Lower bounds from smaller clusters, for an exciton on a neutral double donor with hole mass 1.25 and electron mass 1

Five point charges move in continuous three-dimensional space, with H = Σ pᵢ²/2mᵢ + Σᵢ<ⱼ qᵢqⱼ/rᵢⱼ and ħ = 1. Particles 1 to 5 have charges +2, +1, −1, −1, −1 and masses ∞, 1.25, 1, 1, 1. E is the bottom of the spectrum. No exclusion principle is imposed, as if identical particles were bosons or all had different internal states. Labels such as 13 name groups of particles. Bound E by splitting H.

Bounds are rounded outwards (lower ones down, upper ones up), with each ν in the sums over pairs rounded down. Gaps, and percentages of them, come from the printed numbers.

If H is split into pieces, E is at least the sum of their ground energies. An attraction −g/r with kinetic energy νk²/2, where the momentum k is conjugate to the separation, has the ground energy −g²/(2ν). An isolated pair has ν = 1/mᵢ + 1/mⱼ:
attracting pairs | g | ν | energy alone
13, 14, 15 | 2 | 1 | −2
23, 24, 25 | 1 | 1.8 | −5/18

Drop the repulsions (12, 34, 35, 45) and divide each particle's kinetic energy equally among its attractions. Rounded down, the pairs get ν₁₃ = ν₁₄ = ν₁₅ = 0.5; ν₂₃ = ν₂₄ = ν₂₅ = 23/30, so E ≥ −½[3 × 4/0.5 + 3 × 1/(23/30)] ≥ −13.957. Better, particle 2 gives 1/3 to 23, 1/3 to 24 and 1/3 to 25; 3 gives 0.84 to 13 and 0.16 to 23; 4 gives 0.84 to 14 and 0.16 to 24; 5 gives 0.84 to 15 and 0.16 to 25. Then ν₁₃ = ν₁₄ = ν₁₅ = 0.84; ν₂₃ = ν₂₄ = ν₂₅ = 0.4266, and E ≥ −½[3 × 4/0.84 + 3 × 1/0.4266] ≥ −10.660.

Any combination Σcₙpₙ with cⱼ − cᵢ = 1 (and c₁ = 0) is conjugate to the separation of i and j. A semidefinite program picks
k₁₃ = 0.128p₂ + p₃ + 0.014p₄ + 0.014p₅, ν₁₃ = 0.893
k₁₄ = 0.128p₂ + 0.014p₃ + p₄ + 0.014p₅, ν₁₄ = 0.893
k₁₅ = 0.128p₂ + 0.014p₃ + 0.014p₄ + p₅, ν₁₅ = 0.893
k₂₃ = −0.613p₂ + 0.387p₃ − 0.051p₄ − 0.051p₅, ν₂₃ = 0.67
k₂₄ = −0.613p₂ − 0.051p₃ + 0.387p₄ − 0.051p₅, ν₂₄ = 0.67
k₂₅ = −0.613p₂ − 0.051p₃ − 0.051p₄ + 0.387p₅, ν₂₅ = 0.67
To three decimals, Σνk² is 0.799p₂² + 0.997p₃² + 0.997p₄² + 0.997p₅² + 0.001p₂·p₃ + 0.001p₂·p₄ + 0.001p₂·p₅ + 0.001p₃·p₄ + 0.001p₃·p₅ + 0.001p₄·p₅, and twice the kinetic energy is 0.8p₂² + p₃² + p₄² + p₅². Unrounded, the latter minus the former is positive semidefinite. So E ≥ −½[3 × 4/0.893 + 3 × 1/0.67] ≥ −8.958.

A triple can also keep part of a repulsion. Each takes a positive part of the kinetic form, which fixes its three ν (rounded here, with their shares of the isolated values; the rest of each is spent in triples that lack that pair). Its energy is at least inf (hφ)/φ for its Hamiltonian h and any φ > 0 (Barta). Here log φ is a polynomial of 255 terms in compactified distances, and Bernstein expansions verify the infimum. With optimized shares:
134 (and likewise 135, 145): potential −0.78/r₁₃ − 0.78/r₁₄ + 0.85/r₃₄, with ν₁₃ = 0.3604 (36%), ν₁₄ = 0.3604 (36%), ν₃₄ = 0.6564 (33%). Its pair 13 alone would have −0.8441, and the triple is above −0.8534.
234 (and likewise 235, 245): potential −0.135/r₂₃ − 0.135/r₂₄ + 0.15/r₃₄, with ν₂₃ = 0.1597 (8.9%), ν₂₄ = 0.1597 (8.9%), ν₃₄ = 0.0003 (0.015%). Its pair 23 alone would have −0.0571, and the triple is above −0.0624.
123 (and likewise 124, 125): potential −0.44/r₁₃ − 0.73/r₂₃ + (2/3)/r₁₂, with ν₁₃ = 0.2733 (27%), ν₂₃ = 0.6807 (38%), ν₁₂ = 0.1091 (14%). Its pair 23 alone would have −0.3914, and the triple is above −0.3945.
So E ≥ −3 × 0.8534 − 3 × 0.0624 − 3 × 0.3945 ≥ −3.931.

From above, 300 correlated Gaussians give E ≤ −3.370, in ball arithmetic. Relative to that energy:
pieces | E ≥ | gap | seconds
pairs, equal shares | −13.957 | 314% | –
pairs, tuned shares | −10.660 | 216% | –
pairs, mixed momenta | −8.958 | 166% | 0.02
triples | −3.931 | 17% | 55
Thus −3.931 ≤ E ≤ −3.370, from the row for triples. Triples close 90% of the gap that pairs leave.

The rest is uncertified. The triples' own trial energies add up to −3.892, so up to about 7.0% of their gap comes from bounding them, and the rest from the splitting. With the repulsions dropped, the best triples would give about −8.67. In the Gaussian state the repulsion is 0.968 (12) and 2.23 (34, 35, 45), or 57% of the pairs' gap of 5.588. Each triple's mean in that state exceeds its bound. The last column is the loss, relative to |E|, of the best splitting without that triple and its copies.
triple | mean | excess, over all copies | loss without it
134 (×3) | −0.7891 | 0.1929 | 67%
234 (×3) | 0.0061 | 0.2055 | 6.1%
123 (×3) | −0.3403 | 0.1626 | 46%

The relaxations' optimal ⟨1/r⟩, beside the Gaussian state's:
pairs | coupling | pairs' optimum | triples' optimum | Gaussians
12 | +2 | dropped | 0.39 | 0.484
13, 14, 15 | −2 | 2.24 | 1.3 | 1.40
23, 24, 25 | −1 | 1.49 | 0.66 | 0.508
34, 35, 45 | +1 | dropped | 0.36 | 0.744